# Second-order perturbation theory made rigorous with dressed annihilators: one O–F σ bond and two lone pairs of oxygen difluoride

Oxygen difluoride (F₂O, SMILES FOF, with its heavy atoms numbered from the left). It lies in the yz plane. Bond lengths in Å: F1–O 1.37. We keep 6 electrons in 4 localized RHF/cc-pVDZ orbitals, and freeze the other 20. Filled in the mean field: 1 = σ(F1–O), 2 = p(F1), 3 = px(F1). Empty: 4 = σ*(F1–O).

H = Σ h_pq E_pq + ½ Σ (pq|rs) (E_pq E_rs − δ_qr E_ps), where E_pq = a†_p↑ a_q↑ + a†_p↓ a_q↓. It is defined by these rounded integrals, in millihartree, with h_pq = h_qp and (pq|rs) = (qp|rs) = (rs|pq). Any others are zero.
h11 = −4487, h22 = −4539, h33 = −4563, h44 = −3440, h12 = 1, h14 = −870, h24 = 18
(11|11) = 816, (11|22) = 667, (11|33) = 669, (11|44) = 741, (22|22) = 908, (22|33) = 827, (22|44) = 618, (33|33) = 929, (33|44) = 620, (44|44) = 733
(12|12) = 39, (13|13) = 37, (14|14) = 241, (23|23) = 46, (24|24) = 28, (34|34) = 28
(11|12) = 1, (11|14) = 46, (11|24) = −2, (22|12) = −2, (22|14) = 218, (22|24) = −6, (33|12) = −2, (33|14) = 223, (33|24) = −5, (44|12) = −2, (44|14) = 2, (44|24) = −1
(12|14) = −1, (12|24) = 29, (13|34) = 30, (14|24) = −4

Proved bounds are rounded outwards, and the gaps between them come from the printed numbers. Means, estimates and other approximate numbers below are rounded one at a time, so a list of them can miss its exact total in the last digit, and one that shows as zero may just be small.

The aim is to bound the lowest energy E of 6 electrons from below. The plan, which follows Hastings, is to square operators that annihilate the ground state to first order in the repulsion. Write E12 for E_pq with p = 1 and q = 2, n1 = E11, T12 = E12 + E21, a1 = a_1↑ and |A|² = A†A.

## Normal order about the mean field

The mean-field determinant Φ = |2220⟩ has the energy −16117, which is worked out below. Let i and j run over its filled orbitals and a and b over its empty ones, and count holes and excited electrons by x1 = 2 − n1, x2 = 2 − n2, x3 = 2 − n3 and x4 = n4. Then
H = −16117 + F + V + V† + W,
where V = ½ Σ (ia|jb) E_ai E_bj excites two electrons:
V = 120.5 E41² − 4 E41E42 + 14 E42² + 14 E43²
W is the rest of the repulsion, written with operators X_pq (p ≤ q) that give zero on Φ: the de-excitations E_ia, the T_ij and T_ab, and δn_p, which is n_p less its value in Φ. It is Σ (pq|rs) X_pq† X_rs, with a factor ½ on each term in which neither X is a de-excitation. That leaves a one-electron operator F. It is the Fock operator, measured from Φ,
1075 x1 + 728 x2 + 725 x3 + 221 x4 − 4 T12 − T14 − T24
less the self-repulsion that W gives to a single hole or excited electron, which is ½ Σ_k (ik|kj) or ½ Σ_c (ac|cb), summed over the orbitals on its own side:
F = 629 x1 + 231.5 x2 + 219 x3 − 145.5 x4 − 4.5 T12 − T14 − T24

## A trial state

H is small enough to diagonalize numerically, so we use the ground state and its energy to choose a short trial state, allowing up to seven configurations and 26 determinants in all. For an upper bound, mix these configurations, where |2220⟩ means a†_1↑ a†_1↓ a†_2↑ a†_2↓ a†_3↑ a†_3↓ acting on the vacuum, and so on:
φ1 = |2220⟩
φ2 = |0222⟩
φ3 = |2202⟩
φ4 = |2022⟩
The determinant |2220⟩ has the energy −2·4487 − 2·4539 − 2·4563 + 816 + 908 + 929 + 4·667 + 4·669 + 4·827 − 2·39 − 2·37 − 2·46 = −16117. By the Slater–Condon rules, the lower triangle of ⟨φi|H + 16117|φj⟩ is
φ1: 0
φ2: 241, 1659
φ3: 28, 37, 1130
φ4: 28, 39, 46, 1123
Take ψ = 50 φ1 − 7 φ2 − φ3 − φ4. Then ⟨ψ|H + 16117|ψ⟩ = −89600 and ⟨ψ|ψ⟩ = 2551, so E ≤ −16117 − 89600/2551 ≤ −16152.1.

For comparison, second-order perturbation theory lowers the energy by Σ (ia|jb)(2 (ia|jb) − (ib|ja))/(ε_a + ε_b − ε_i − ε_j). With the diagonal of the Fock matrix as ε, and one term for each set of orbitals, that is 58081/2592 + 32/2245 + 784/1898 + 784/1892 ≈ 23.2. It is an estimate, and not a bound in either direction.

## Dropping the rest of the repulsion

W gives zero on Φ, so dropping it costs nothing at first order. But it has to be nonnegative, and the factor ½, or the rounding of the integrals, can spoil that. Here T13² has the coefficient 18.5, |E34|² has 28 and each of their cross terms 30, whose square is more than the product. Add a little of some |X|², and pay for that out of F, using |E_ia|² ≤ x_i + x_a, δn_p² ≤ 2 x_p, and T_pq² ≤ 2 x_p + 2 x_q for two filled or two empty orbitals. Where W has some to spare, it can give to F instead, because an integer q has q² ≥ ±q. We tune these amounts numerically for the best bound, together with the weights of the squares in the next section.

Since the δn add up to zero, δn4 can be eliminated, and an exact Cholesky factorization of the coefficients then shows that
W + 17 δn4² + 14 T12² + 14 T13² + 30|E14|² + |E34|² − 41 δn1² − 43 δn2² − 46 δn3² ≥ 0.
The terms after W are at most 45 x1 − 15 x2 − 17 x3 + 65 x4, which comes out of F.

## Dressing the annihilators

To first order the ground state is (1 − ½ Σ t_iajb E_ai E_bj) Φ, for some amplitudes t. To that order it is annihilated by a_a + θ_a and by a_i† + θ_i, where
θ_a = Σ t_iajb a_i E_bj (summed over i, j, b) and θ_i = −Σ t_iajb a_a† E_bj (summed over a, j, b).
Square each of these with a weight w_p, and add its partner w_p |θ_p†|², and the same for spin down. The squares contain w_p x_p, which comes out of F. Their cross terms add up to exactly V + V† if
t_iajb = (ia|jb)/(w_i + w_a + w_j + w_b).
What remains is the anticommutator w_p (θ†θ + θθ†), in which the partner has cancelled the terms with six fermion operators. To bound it, expand θ = Σ c_m m, where each m is a different product of three operators that create holes or excited electrons. Each m†m + mm† is at most 1. If m and m′ have no factor in common, m† anticommutes with m′. If they share one or two factors, their cross terms are at most ½ |c c′| or |c c′| times the number of holes and excited electrons in the spin orbitals that they don't share.

The constants add up to the second-order formula with w_a in place of ε_a and −w_i in place of ε_i, so the weights should be as large as F allows. Its coefficients of x, after paying for W, are (584, 246.5, 236, −210.5). There are as many holes as excited electrons, so a chemical potential can move any amount from one side to the other. Only the sums w_i + w_a matter, and the tightest limit is about w3 + w4 ≤ 25.5. It can be worth exceeding a limit, but then the leftover one-electron operator goes negative, and that is paid for below. To avoid that, some must also be kept back for the cross terms, and a term b T_pq between two filled or two empty orbitals needs the amounts kept back from them to have a product of about b² or more. We alternate between tuning and adjusting what is kept back for the cross terms, and stop after three adjustments. Tuning the weights numerically, together with the changes to W, gives
w1 = 351, w2 = 16, w3 = 9, w4 = 9
The second-order formula then gives 58081/720 + 32/385 + 784/50 + 784/36 ≈ 118.2.
With Σ for the sum over the two spins, and rounding up,
θ1 = −(241/720) a4†E41 + (4/385) a4†E42
351 Σ (θ1†θ1 + θ1θ1†) ≤ 78.8 + 1.3 x1 + 1.3 x2
θ2 = (4/385) a4†E41 − (28/50) a4†E42
16 Σ (θ2†θ2 + θ2θ2†) ≤ 10.1 + 0.1 x1 + 0.1 x2
θ3 = −(28/36) a4†E43
9 Σ (θ3†θ3 + θ3θ3†) ≤ 10.9
θ4 = (241/720) a1E41 − (4/385) a1E42 − (4/385) a2E41 + (28/50) a2E42 + (28/36) a3E43
9 Σ (θ4†θ4 + θ4θ4†) ≤ 18.6 + 4.3 x1 + 5.9 x2 + 6.5 x3

Subtracting all this leaves the one-electron operator
227.3 x1 + 223.2 x2 + 220.5 x3 − 219.5 x4 − 4.5 T12 − T14 − T24
It is zero in Φ. Filling the lowest eigenvectors of its matrix, with their eigenvalues bounded in exact arithmetic, shows that it is never below −0.6. Hence
E ≥ −16117 − 78.8 − 10.1 − 10.9 − 18.6 − 0.6 = −16236

The lower bound is at most 83.9 below the upper bound. Evaluating each nonnegative part in ψ shows where that slack lies.

| part | slack |
| --- | --- |
| the squares of the dressed operators | 61.4 |
| their partners | 1.6 |
| the bounds on the anticommutators | 1.2 |
| the dropped W, and the bounds on the terms added to it | 18.8 |
| the leftover one-electron operator | 0.9 |

We also tried keeping parts of |E14|², |E24|² and |E34|² back from W and dressing them too, but tuning showed that little or nothing is worth keeping, so we stay with the simpler proof. For such a try we roughly estimate each de-excitation's gain, and take up to four, in the order of their orbitals, from those whose estimates are over 8% of the largest.

## Result

So −16236.0 ≤ E ≤ −16152.1 is proved for this Hamiltonian. The window is 83.9 millihartree wide, against the 35.1 by which the upper bound lies below the mean-field determinant. Diagonalizing in floating point gives E ≈ −16152.3, which isn't part of the proof.

# The same method for one N–H σ bond and two lone pairs of guanidine with the three bonds at C in one plane

Guanidine (CH₅N₃, SMILES NC(N)=N, with its heavy atoms numbered from the left), with the three bonds at C in one plane. Bond lengths in Å: N1–H5 1.01. We keep 6 electrons in 4 localized RHF/6-31G orbitals, and freeze the other 26. Filled in the mean field: 1 = σ(N1–H5), 2 = sp(N1), 3 = sp(N3). Empty: 4 = σ*(N1–H5).

H = Σ h_pq E_pq + ½ Σ (pq|rs) (E_pq E_rs − δ_qr E_ps), where E_pq = a†_p↑ a_q↑ + a†_p↓ a_q↓. It is defined by these rounded integrals, in millihartree, with h_pq = h_qp and (pq|rs) = (qp|rs) = (rs|pq). Any others are zero.
h11 = −3007, h22 = −2588, h33 = −1938, h44 = −1931, h12 = −81, h14 = −338, h23 = 6, h24 = −28, h34 = −7
(11|11) = 761, (11|22) = 533, (11|33) = 187, (11|44) = 681, (22|22) = 651, (22|33) = 218, (22|44) = 493, (33|33) = 659, (33|44) = 181, (44|44) = 671
(12|12) = 43, (14|14) = 171, (23|23) = 1, (24|24) = 24
(11|12) = 10, (11|13) = −2, (11|14) = 52, (11|23) = 8, (11|24) = 19, (11|34) = 3, (22|12) = 30, (22|13) = 2, (22|14) = 132, (22|23) = 7, (22|24) = 11, (22|34) = 3, (33|12) = −7, (33|13) = 1, (33|14) = 24, (33|23) = 7, (33|24) = −6, (33|34) = −2, (44|12) = 6, (44|13) = −1, (44|14) = 7, (44|23) = 7, (44|24) = 16, (44|34) = 3
(12|13) = 2, (12|14) = 9, (12|23) = 1, (12|24) = 26, (12|34) = 1, (13|14) = 1, (13|24) = 1, (14|23) = 3, (14|24) = −3, (14|34) = −1, (23|24) = 1, (24|34) = 1

The aim is to bound the lowest energy E of 6 electrons from below.

## Normal order about the mean field

The mean-field determinant Φ = |2220⟩ has the energy −9331, which is worked out below. Let i and j run over its filled orbitals and a and b over its empty ones, and count holes and excited electrons by x1 = 2 − n1, x2 = 2 − n2, x3 = 2 − n3 and x4 = n4. Then
H = −9331 + F + V + V† + W,
where V = ½ Σ (ia|jb) E_ai E_bj excites two electrons:
V = 85.5 E41² − 3 E41E42 − E41E43 + 12 E42² + E42E43
W is the rest of the repulsion, written with operators X_pq (p ≤ q) that give zero on Φ: the de-excitations E_ia, the T_ij and T_ab, and δn_p, which is n_p less its value in Φ. That leaves a one-electron operator F. It is the Fock operator, measured from Φ,
849 x1 + 479 x2 + 470 x3 + 584 x4 − 55 T12 + 2 T13 + 34 T23 + T34
less the self-repulsion that W gives to a single hole or excited electron, which is ½ Σ_k (ik|kj) or ½ Σ_c (ac|cb), summed over the orbitals on its own side:
F = 447 x1 + 131.5 x2 + 140 x3 + 248.5 x4 − 35 T12 + 2 T13 + 42 T23 + T34

## A trial state

H is small enough to diagonalize numerically, so we use the ground state and its energy to choose a short trial state, allowing up to seven configurations and 26 determinants in all. For an upper bound, mix these configurations, where |2220⟩ means a†_1↑ a†_1↓ a†_2↑ a†_2↓ a†_3↑ a†_3↓ acting on the vacuum, and so on:
φ1 = |2220⟩
φ2 = |0222⟩
The determinant |2220⟩ has the energy −2·3007 − 2·2588 − 2·1938 + 761 + 651 + 659 + 4·533 + 4·187 + 4·218 − 2·43 − 2·1 = −9331. By the Slater–Condon rules, the lower triangle of ⟨φi|H + 9331|φj⟩ is
φ1: 0
φ2: 171, 1916
Take ψ = 100 φ1 − 9 φ2. Then ⟨ψ|H + 9331|ψ⟩ = −152604 and ⟨ψ|ψ⟩ = 10081, so E ≤ −9331 − 152604/10081 ≤ −9346.1.

For comparison, second-order perturbation theory lowers the energy by Σ (ia|jb)(2 (ia|jb) − (ib|ja))/(ε_a + ε_b − ε_i − ε_j). With the diagonal of the Fock matrix as ε, and one term for each set of orbitals, that is 29241/2866 + 18/2496 + 2/2487 + 576/2126 + 2/2117 ≈ 10.5.

## Dropping the rest of the repulsion

W gives zero on Φ, so dropping it costs nothing at first order. But it has to be nonnegative, and the factor ½, or the rounding of the integrals, can spoil that. Here T12² has the coefficient 21.5, |E24|² has 24 and each of their cross terms 26, whose square is more than the product. Add a little of some |X|², and pay for that out of F, using |E_ia|² ≤ x_i + x_a, δn_p² ≤ 2 x_p, and T_pq² ≤ 2 x_p + 2 x_q for two filled or two empty orbitals. Where W has some to spare, it can give to F instead, because an integer q has q² ≥ ±q.

Since the δn add up to zero, δn4 can be eliminated, and an exact Cholesky factorization of the coefficients then shows that
W + T13² + 3 T23² + 11|E24|² + 2|E34|² − 11 δn1² − 35(δn1 + δn4)² ≥ 0.
Use (δn1 + δn4)² ≥ −x1 + x4. The terms after W are at most 26 x1 + 17 x2 + 10 x3 − 22 x4, which comes out of F.

## Dressing the annihilators

The constants add up to the second-order formula with w_a in place of ε_a and −w_i in place of ε_i, so the weights should be as large as F allows. Its coefficients of x, after paying for W, are (421, 114.5, 130, 270.5). Only the sums w_i + w_a matter, and the tightest limit is about w2 + w4 ≤ 385. It can be worth exceeding a limit, but then the leftover one-electron operator goes negative, and that is paid for below. Tuning the weights numerically, together with the changes to W, gives
w1 = 559, w2 = 151, w3 = 118, w4 = 118
The second-order formula then gives 29241/1354 + 18/946 + 2/913 + 576/538 + 2/505 ≈ 22.7.
With Σ for the sum over the two spins, and rounding up,
θ1 = −(171/1354) a4†E41 + (3/946) a4†E42 + (1/913) a4†E43
559 Σ (θ1†θ1 + θ1θ1†) ≤ 17.9 + 0.4 x1 + 0.3 x2 + 0.1 x3
θ2 = (3/946) a4†E41 − (24/538) a4†E42 − (1/505) a4†E43
151 Σ (θ2†θ2 + θ2θ2†) ≤ 0.7 + 0.1 x1 + 0.1 x2 + 0.1 x3
θ3 = (1/913) a4†E41 − (1/505) a4†E42
118 Σ (θ3†θ3 + θ3θ3†) ≤ 0.1 + 0.1 x1 + 0.1 x2
θ4 = (171/1354) a1E41 − (3/946) a1E42 − (1/913) a1E43 − (3/946) a2E41 + (24/538) a2E42 + (1/505) a2E43 − (1/913) a3E41 + (1/505) a3E42
118 Σ (θ4†θ4 + θ4θ4†) ≤ 4.3 + 0.9 x1 + 0.9 x2 + 0.1 x3

Subtracting all this leaves the one-electron operator
−139.5 x1 − 37.9 x2 + 11.7 x3 + 152.5 x4 − 35 T12 + 2 T13 + 42 T23 + T34
It is zero in Φ. Filling the lowest eigenvectors of its matrix, with their eigenvalues bounded in exact arithmetic, shows that it is never below −0.1. Hence
E ≥ −9331 − 17.9 − 0.7 − 0.1 − 4.3 − 0.1 = −9354.1

The lower bound is at most 8.0 below the upper bound.

| part | slack |
| --- | --- |
| the squares of the dressed operators | 2.9 |
| their partners | 0.2 |
| the bounds on the anticommutators | 0.3 |
| the dropped W, and the bounds on the terms added to it | 4.3 |
| the leftover one-electron operator | 0.3 |

We also tried keeping part of |E14|² back from W and dressing it too, but that raised the bound by only about 0.3, so we stay with the simpler proof.

## Result

So −9354.1 ≤ E ≤ −9346.1 is proved for this Hamiltonian. The window is 8.0 millihartree wide, against the 15.1 by which the upper bound lies below the mean-field determinant. Diagonalizing in floating point gives E ≈ −9346.5, which isn't part of the proof.

# The same method for one N–H σ bond and two lone pairs of guanidine with the three bonds at C each 32° out of plane

Guanidine (CH₅N₃, SMILES NC(N)=N, with its heavy atoms numbered from the left), with the three bonds at C each 32° out of plane. Bond lengths in Å: N1–H5 1.01. We keep 6 electrons in 4 localized RHF/6-31G orbitals, and freeze the other 26. Filled in the mean field: 1 = σ(N1–H5), 2 = sp(N1), 3 = p(N3). Empty: 4 = σ*(N1–H5).

H = Σ h_pq E_pq + ½ Σ (pq|rs) (E_pq E_rs − δ_qr E_ps), where E_pq = a†_p↑ a_q↑ + a†_p↓ a_q↓. It is defined by these rounded integrals, in millihartree, with h_pq = h_qp and (pq|rs) = (qp|rs) = (rs|pq). Any others are zero.
h11 = −3023, h22 = −2759, h33 = −1975, h44 = −1978, h12 = −138, h13 = 24, h14 = −364, h23 = −42, h24 = −11, h34 = 21
(11|11) = 758, (11|22) = 537, (11|33) = 200, (11|44) = 682, (22|22) = 727, (22|33) = 256, (22|44) = 512, (33|33) = 668, (33|44) = 201, (44|44) = 672
(12|12) = 40, (14|14) = 173, (23|23) = 1, (24|24) = 28, (34|34) = 2
(11|12) = 15, (11|14) = 49, (11|23) = −3, (11|24) = 22, (11|34) = −15, (22|12) = 38, (22|13) = −7, (22|14) = 140, (22|23) = 4, (22|24) = 3, (22|34) = −9, (33|12) = −3, (33|13) = −4, (33|14) = 30, (33|23) = −5, (33|24) = −13, (33|34) = 21, (44|12) = 8, (44|13) = 1, (44|14) = 17, (44|23) = −2, (44|24) = 15, (44|34) = −15
(12|13) = −2, (12|14) = 10, (12|23) = −1, (12|24) = 26, (12|34) = −1, (13|14) = −6, (14|24) = −8, (14|34) = 2, (23|24) = −2, (23|34) = −1, (24|34) = −1

The aim is to bound the lowest energy E of 6 electrons from below.

## Normal order about the mean field

The mean-field determinant Φ = |2220⟩ has the energy −9471, which is worked out below. Let i and j run over its filled orbitals and a and b over its empty ones, and count holes and excited electrons by x1 = 2 − n1, x2 = 2 − n2, x3 = 2 − n3 and x4 = n4. Then
H = −9471 + F + V + V† + W,
where V = ½ Σ (ia|jb) E_ai E_bj excites two electrons:
V = 86.5 E41² − 8 E41E42 + 2 E41E43 + 14 E42² − E42E43 + E43²
W is the rest of the repulsion, written with operators X_pq (p ≤ q) that give zero on Φ: the de-excitations E_ia, the T_ij and T_ab, and δn_p, which is n_p less its value in Φ. That leaves a one-electron operator F. It is the Fock operator, measured from Φ,
831 x1 + 487 x2 + 396 x3 + 609 x4 − 91 T12 + 7 T13 − T14 − 47 T23 + T24 + 2 T34
less the self-repulsion that W gives to a single hole or excited electron, which is ½ Σ_k (ik|kj) or ½ Σ_c (ac|cb), summed over the orbitals on its own side:
F = 432 x1 + 103 x2 + 61.5 x3 + 273 x4 − 64.5 T12 + 4.5 T13 − T14 − 48.5 T23 + T24 + 2 T34

## A trial state

H is small enough to diagonalize numerically, so we use the ground state and its energy to choose a short trial state, allowing up to seven configurations and 26 determinants in all. For an upper bound, mix these configurations, where |2220⟩ means a†_1↑ a†_1↓ a†_2↑ a†_2↓ a†_3↑ a†_3↓ acting on the vacuum, and so on:
φ1 = |2220⟩
φ2 = |0222⟩
φ3 = |2022⟩
The determinant |2220⟩ has the energy −2·3023 − 2·2759 − 2·1975 + 758 + 727 + 668 + 4·537 + 4·200 + 4·256 − 2·40 − 2·1 = −9471. By the Slater–Condon rules, the lower triangle of ⟨φi|H + 9471|φj⟩ is
φ1: 0
φ2: 173, 1928
φ3: 28, 40, 1599
Take ψ = 100 φ1 − 9 φ2 − 2 φ3. Then ⟨ψ|H + 9471|ψ⟩ = −158596 and ⟨ψ|ψ⟩ = 10085, so E ≤ −9471 − 158596/10085 ≤ −9486.7.

For comparison, second-order perturbation theory lowers the energy by Σ (ia|jb)(2 (ia|jb) − (ib|ja))/(ε_a + ε_b − ε_i − ε_j). With the diagonal of the Fock matrix as ε, and one term for each set of orbitals, that is 29929/2880 + 128/2536 + 8/2445 + 784/2192 + 2/2101 + 4/2010 ≈ 10.8.

## Dropping the rest of the repulsion

W gives zero on Φ, so dropping it costs nothing at first order. But it has to be nonnegative, and the factor ½, or the rounding of the integrals, can spoil that. Here T12² has the coefficient 20, |E24|² has 28 and each of their cross terms 26, whose square is more than the product. Add a little of some |X|², and pay for that out of F, using |E_ia|² ≤ x_i + x_a, δn_p² ≤ 2 x_p, and T_pq² ≤ 2 x_p + 2 x_q for two filled or two empty orbitals. Where W has some to spare, it can give to F instead, because an integer q has q² ≥ ±q.

Since the δn add up to zero, δn4 can be eliminated, and an exact Cholesky factorization of the coefficients then shows that
W + 3 T12² + T13² + 2 T23² + 13|E24|² + 3|E34|² − 18 δn1² − 18 δn2² − 28(δn1 + δn4)² ≥ 0.
Use (δn1 + δn4)² ≥ −x1 + x4. The terms after W are at most 18 x1 + 5 x2 + 9 x3 − 12 x4, which comes out of F.

## Dressing the annihilators

The constants add up to the second-order formula with w_a in place of ε_a and −w_i in place of ε_i, so the weights should be as large as F allows. Its coefficients of x, after paying for W, are (414, 98, 52.5, 285). Only the sums w_i + w_a matter, and the tightest limit is about w3 + w4 ≤ 337.5. It can be worth exceeding a limit, but then the leftover one-electron operator goes negative, and that is paid for below. Tuning the weights numerically, together with the changes to W, gives
w1 = 546, w2 = 110, w3 = 110, w4 = 110
The second-order formula then gives 29929/1312 + 128/876 + 8/876 + 784/440 + 2/440 + 4/440 ≈ 24.8.
With Σ for the sum over the two spins, and rounding up,
θ1 = −(173/1312) a4†E41 + (8/876) a4†E42 − (2/876) a4†E43
546 Σ (θ1†θ1 + θ1θ1†) ≤ 19.1 + 0.9 x1 + 0.7 x2 + 0.2 x3
θ2 = (8/876) a4†E41 − (28/440) a4†E42 + (1/440) a4†E43
110 Σ (θ2†θ2 + θ2θ2†) ≤ 1 + 0.1 x1 + 0.1 x2 + 0.1 x3
θ3 = −(2/876) a4†E41 + (1/440) a4†E42 − (2/440) a4†E43
110 Σ (θ3†θ3 + θ3θ3†) ≤ 0.1 + 0.1 x1 + 0.1 x2 + 0.1 x3
θ4 = (173/1312) a1E41 − (8/876) a1E42 + (2/876) a1E43 − (8/876) a2E41 + (28/440) a2E42 − (1/440) a2E43 + (2/876) a3E41 − (1/440) a3E42 + (2/440) a3E43
110 Σ (θ4†θ4 + θ4θ4†) ≤ 4.8 + 1.6 x1 + 1.5 x2 + 0.3 x3

Subtracting all this leaves the one-electron operator
−134.7 x1 − 14.4 x2 − 58.2 x3 + 175 x4 − 64.5 T12 + 4.5 T13 − T14 − 48.5 T23 + T24 + 2 T34
It is zero in Φ. Filling the lowest eigenvectors of its matrix, with their eigenvalues bounded in exact arithmetic, shows that it is never below −0.3. Hence
E ≥ −9471 − 19.1 − 1 − 0.1 − 4.8 − 0.3 = −9496.3

The lower bound is at most 9.6 below the upper bound.

| part | slack |
| --- | --- |
| the squares of the dressed operators | 3.3 |
| their partners | 0.2 |
| the bounds on the anticommutators | 0.3 |
| the dropped W, and the bounds on the terms added to it | 4.7 |
| the leftover one-electron operator | 1.1 |

We also tried keeping part of |E14|² back from W and dressing it too, but that raised the bound by only about 0.6, so we stay with the simpler proof.

## Result

So −9496.3 ≤ E ≤ −9486.7 is proved for this Hamiltonian. The window is 9.6 millihartree wide, against the 15.7 by which the upper bound lies below the mean-field determinant. Diagonalizing in floating point gives E ≈ −9487.2, which isn't part of the proof.

# The same method for one N–H σ bond and two lone pairs of guanidine with the three bonds at C each 40° out of plane

Guanidine (CH₅N₃, SMILES NC(N)=N, with its heavy atoms numbered from the left), with the three bonds at C each 40° out of plane. Bond lengths in Å: N1–H5 1.01. We keep 6 electrons in 4 localized RHF/6-31G orbitals, and freeze the other 26. Filled in the mean field: 1 = σ(N1–H5), 2 = sp(N1), 3 = p(N3). Empty: 4 = σ*(N1–H5).

H = Σ h_pq E_pq + ½ Σ (pq|rs) (E_pq E_rs − δ_qr E_ps), where E_pq = a†_p↑ a_q↑ + a†_p↓ a_q↓. It is defined by these rounded integrals, in millihartree, with h_pq = h_qp and (pq|rs) = (qp|rs) = (rs|pq). Any others are zero.
h11 = −3031, h22 = −2849, h33 = −2051, h44 = −2010, h12 = −159, h13 = 39, h14 = −369, h23 = −82, h24 = −7, h34 = 26
(11|11) = 750, (11|22) = 539, (11|33) = 215, (11|44) = 680, (22|22) = 743, (22|33) = 280, (22|44) = 522, (33|33) = 644, (33|44) = 220, (44|44) = 672
(12|12) = 39, (13|13) = 1, (14|14) = 173, (23|23) = 2, (24|24) = 28, (34|34) = 3
(11|12) = 19, (11|13) = −5, (11|14) = 46, (11|23) = −2, (11|24) = 21, (11|34) = −19, (22|12) = 38, (22|13) = −12, (22|14) = 141, (22|23) = 7, (22|24) = 3, (22|34) = −11, (33|12) = −2, (33|13) = −5, (33|14) = 33, (33|23) = −7, (33|24) = −16, (33|34) = 24, (44|12) = 11, (44|13) = −4, (44|14) = 23, (44|23) = −1, (44|24) = 14, (44|34) = −18
(12|13) = −2, (12|14) = 8, (12|23) = −1, (12|24) = 26, (12|34) = −1, (13|14) = −8, (14|24) = −10, (14|34) = 1, (23|24) = −2, (23|34) = −1, (24|34) = −2

The aim is to bound the lowest energy E of 6 electrons from below.

## Normal order about the mean field

The mean-field determinant Φ = |2220⟩ has the energy −9673, which is worked out below. Let i and j run over its filled orbitals and a and b over its empty ones, and count holes and excited electrons by x1 = 2 − n1, x2 = 2 − n2, x3 = 2 − n3 and x4 = n4. Then
H = −9673 + F + V + V† + W,
where V = ½ Σ (ia|jb) E_ai E_bj excites two electrons:
V = 86.5 E41² − 10 E41E42 + E41E43 + 14 E42² − 2 E42E43 + 1.5 E43²
W is the rest of the repulsion, written with operators X_pq (p ≤ q) that give zero on Φ: the de-excitations E_ia, the T_ij and T_ab, and δn_p, which is n_p less its value in Φ. That leaves a one-electron operator F. It is the Fock operator, measured from Φ,
813 x1 + 509 x2 + 420 x3 + 630 x4 − 106 T12 + 6 T13 − T14 − 84 T23 − T24
less the self-repulsion that W gives to a single hole or excited electron, which is ½ Σ_k (ik|kj) or ½ Σ_c (ac|cb), summed over the orbitals on its own side:
F = 418 x1 + 117 x2 + 96.5 x3 + 294 x4 − 77.5 T12 + 0.5 T13 − T14 − 85 T23 − T24

## A trial state

H is small enough to diagonalize numerically, so we use the ground state and its energy to choose a short trial state, allowing up to seven configurations and 26 determinants in all. For an upper bound, mix these configurations, where |↑↓22⟩ means a†_1↑ a†_2↓ a†_3↑ a†_3↓ a†_4↑ a†_4↓ acting on the vacuum, and so on:
φ1 = |2220⟩
φ2 = |0222⟩
φ3 = |↑↓22⟩ − |↓↑22⟩
The determinant |2220⟩ has the energy −2·3031 − 2·2849 − 2·2051 + 750 + 743 + 644 + 4·539 + 4·215 + 4·280 − 2·39 − 2·1 − 2·2 = −9673. By the Slater–Condon rules, the lower triangle of ⟨φi|H + 9673|φj⟩ is
φ1: 0
φ2: 173, 1934
φ3: 20, −186, 3258
Take ψ = 100 φ1 − 9 φ2 − φ3. Then ⟨ψ|H + 9673|ψ⟩ = −158836 and ⟨ψ|ψ⟩ = 10083, so E ≤ −9673 − 158836/10083 ≤ −9688.7.

For comparison, second-order perturbation theory lowers the energy by Σ (ia|jb)(2 (ia|jb) − (ib|ja))/(ε_a + ε_b − ε_i − ε_j). With the diagonal of the Fock matrix as ε, and one term for each set of orbitals, that is 29929/2886 + 200/2582 + 2/2493 + 784/2278 + 8/2189 + 9/2100 ≈ 10.8.

## Dropping the rest of the repulsion

W gives zero on Φ, so dropping it costs nothing at first order. But it has to be nonnegative, and the factor ½, or the rounding of the integrals, can spoil that. Here T12² has the coefficient 19.5, |E24|² has 28 and each of their cross terms 26, whose square is more than the product. Add a little of some |X|², and pay for that out of F, using |E_ia|² ≤ x_i + x_a, δn_p² ≤ 2 x_p, and T_pq² ≤ 2 x_p + 2 x_q for two filled or two empty orbitals. Where W has some to spare, it can give to F instead, because an integer q has q² ≥ ±q.

Since the δn add up to zero, δn4 can be eliminated, and an exact Cholesky factorization of the coefficients then shows that
W + 2 T12² + T13² + T23² + 13|E24|² + 3|E34|² − 21 δn1² − 20 δn2² − 28(δn1 + δn4)² ≥ 0.
Use (δn1 + δn4)² ≥ −x1 + x4. The terms after W are at most 13 x1 − x2 + 7 x3 − 12 x4, which comes out of F.

## Dressing the annihilators

The constants add up to the second-order formula with w_a in place of ε_a and −w_i in place of ε_i, so the weights should be as large as F allows. Its coefficients of x, after paying for W, are (405, 118, 89.5, 306). Only the sums w_i + w_a matter, and the tightest limit is about w3 + w4 ≤ 395.5. It can be worth exceeding a limit, but then the leftover one-electron operator goes negative, and that is paid for below. Tuning the weights numerically, together with the changes to W, gives
w1 = 596, w2 = 171, w3 = 68, w4 = 68
The second-order formula then gives 29929/1328 + 200/903 + 2/800 + 784/478 + 8/375 + 9/272 ≈ 24.5.
With Σ for the sum over the two spins, and rounding up,
θ1 = −(173/1328) a4†E41 + (10/903) a4†E42 − (1/800) a4†E43
596 Σ (θ1†θ1 + θ1θ1†) ≤ 20.4 + x1 + 0.9 x2 + 0.2 x3
θ2 = (10/903) a4†E41 − (28/478) a4†E42 + (2/375) a4†E43
171 Σ (θ2†θ2 + θ2θ2†) ≤ 1.3 + 0.2 x1 + 0.2 x2 + 0.1 x3
θ3 = −(1/800) a4†E41 + (2/375) a4†E42 − (3/272) a4†E43
68 Σ (θ3†θ3 + θ3θ3†) ≤ 0.1 + 0.1 x1 + 0.1 x2 + 0.1 x3
θ4 = (173/1328) a1E41 − (10/903) a1E42 + (1/800) a1E43 − (10/903) a2E41 + (28/478) a2E42 − (2/375) a2E43 + (1/800) a3E41 − (2/375) a3E42 + (3/272) a3E43
68 Σ (θ4†θ4 + θ4θ4†) ≤ 2.9 + 1.1 x1 + x2 + 0.4 x3

Subtracting all this leaves the one-electron operator
−193.4 x1 − 55.2 x2 + 20.7 x3 + 238 x4 − 77.5 T12 + 0.5 T13 − T14 − 85 T23 − T24
It is zero in Φ. Filling the lowest eigenvectors of its matrix, with their eigenvalues bounded in exact arithmetic, shows that it is never below −0.2. Hence
E ≥ −9673 − 20.4 − 1.3 − 0.1 − 2.9 − 0.2 = −9697.9

The lower bound is at most 9.2 below the upper bound.

| part | slack |
| --- | --- |
| the squares of the dressed operators | 3.8 |
| their partners | 0.2 |
| the bounds on the anticommutators | 0.3 |
| the dropped W, and the bounds on the terms added to it | 4.2 |
| the leftover one-electron operator | 0.7 |

We also tried keeping part of |E14|² back from W and dressing it too, but that raised the bound by only about 0.9, so we stay with the simpler proof.

## Result

So −9697.9 ≤ E ≤ −9688.7 is proved for this Hamiltonian. The window is 9.2 millihartree wide, against the 15.7 by which the upper bound lies below the mean-field determinant. Diagonalizing in floating point gives E ≈ −9689.2, which isn't part of the proof.